The first gap of a non-separable two-dimensional optical lattice, without searching the zone

An atom in the infinite continuum has H = −(∂x² + ∂y²) + V, of period 2π in each coordinate, with

V = −1.5 C₁ − 1.5 C₂ − C₃ + 0.8 C₄ − 0.5 C₅ + 1.5 C₆
C₁ = cos x
C₂ = cos y
C₃ = cos 2x
C₄ = cos x cos y
C₅ = cos 2x cos y
C₆ = cos x cos 2y

All quantities are dimensionless, and Eₙ(k) is the nth Bloch level. Bound Δ = min E₂(k) − max E₁(k).

Bounds are rounded outwards (lower ones down, upper ones up). Percentages and bounds on Δ come from the printed numbers.

First compare with separable potentials. For factors in [−1, 1], a product falls short of 1 by at most the sum of their shortfalls, and is at most the mean of their squares. Both bounds are exact at the origin:

−1 + cos x + cos y ≤ C₄ ≤ 1/2 + (1/4) cos 2x + (1/4) cos 2y
−1 + cos 2x + cos y ≤ C₅ ≤ 1/2 + (1/4) cos 4x + (1/4) cos 2y
−1 + cos x + cos 2y ≤ C₆ ≤ 1/2 + (1/4) cos 2x + (1/4) cos 4y
V ≥ V₋ = −2.55 + 0.8 cos x − cos 2x − 0.125 cos 4x − 0.7 cos y + 1.375 cos 2y
V ≤ V₊ = 1.65 − 1.5 cos x − 0.925 cos 2x − 2 cos y + 0.2 cos 2y + 0.375 cos 4y

Their bands are sums of one-dimensional bands, whose edges are periodic or antiperiodic levels. Leaving out the constants:

axis | V₋: band 1 starts above | V₋: band 2 starts above | V₊: band 1 ends below
x | −0.533 | 0.601 | −1.030
y | −0.314 | 0.055 | −1.006

So E₁ ≤ 1.65 − 1.03 − 1.006 = −0.386 and, exciting along y, E₂ ≥ −2.55 − 0.533 + 0.055 = −3.028. These bounds overlap, so they don't decide whether there is a gap.

Next put walls at x, y = ±π. Every Bloch state is allowed by free (Neumann) walls, and every state within hard (Dirichlet) walls obeys any Bloch condition. So at all k, E₂ is at least the second free level N₂, and E₁ at most the first hard level D₁. The box's states separate by parity. Term by term V ≥ −(1.5×1 + 1.5×1 + 1×1 + 0.8×1 + 0.5×1 + 1.5×1) = −6.8, and subdividing the cell proves V ≥ v = −4.13.

The factor cosⁿ(x/2) vanishes on the walls, and has ⟨−∂x²⟩ = n²/(8n − 4) and ⟨cos hx⟩ = n!²/[(n − h)!(n + h)!]. The product with n = 5 and 1 has kinetic energy 25/36 + 1/4, and ⟨C₁⟩ = 5/6, ⟨C₂⟩ = 1/2, ⟨C₃⟩ = 10/21, ⟨C₄⟩ = 5/12, ⟨C₅⟩ = 5/21 and ⟨C₆⟩ = 0. So D₁ ≤ −1.317.

N₂ is the least of the second all-even free level and the other parities' lowest ones.

In large bases of sines and cosines, Ritz's method and a Schur complement, with V ≥ −4.13 on the omitted functions, give:

walls | first function | its energy | lowest level | second level
free | 1 | 0 | [−1.490, −1.489] | [−0.480, −0.479]
free | sin(y/2) | 1 | [−0.93847, −0.93846] | –
free | sin(x/2) | 1 | [−0.571, −0.570] | –
free | sin(x/2) sin(y/2) | 2.2 | [1.458, 1.459] | –
hard | cos(x/2) cos(y/2) | −0.8 | [−1.42417, −1.42416] | –

So N₂ ≥ −0.93847, from the sin(y/2) level, D₁ ≤ −1.42416, and Δ ≥ 0.48569. Conversely, E₂ ≤ −0.93846 at k = (0, 1/2) and E₁ ≥ −1.42417 at (1/2, 1/2), so Δ ≤ 0.48571. Reflected in the walls, a box's states are Bloch states, and here the walls lose nothing within the precision. Smaller bases, with at least one function for each level, fall short of that upper bound on Δ as follows.

kinetic energy up to | free functions | N₂ ≥ | D₁ ≤ | Δ ≥ | relative shortfall | time
1 | 6 | −3.36 | −0.79 | −2.57 | 629% | 53 ms
2.5 | 13 | −2.01 | −1.25 | −0.76 | 256% | 0.1 s
5 | 22 | −1.09 | −1.26 | 0.17 | 65% | 27 ms
10 | 39 | −0.949 | −1.413 | 0.464 | 4.5% | 42 ms
20 | 71 | −0.93853 | −1.42358 | 0.48505 | 0.14% | 61 ms
40 | 139 | −0.93847 | −1.42416 | 0.48569 | 0.0041% | 0.1 s

Moving one pair of walls to 0 and 2π gives N₂ ≥ −1.474 and D₁ ≤ −0.568 for x; N₂ ≥ −1.444 and D₁ ≤ −0.936 for y. Each of these fails to separate the bands.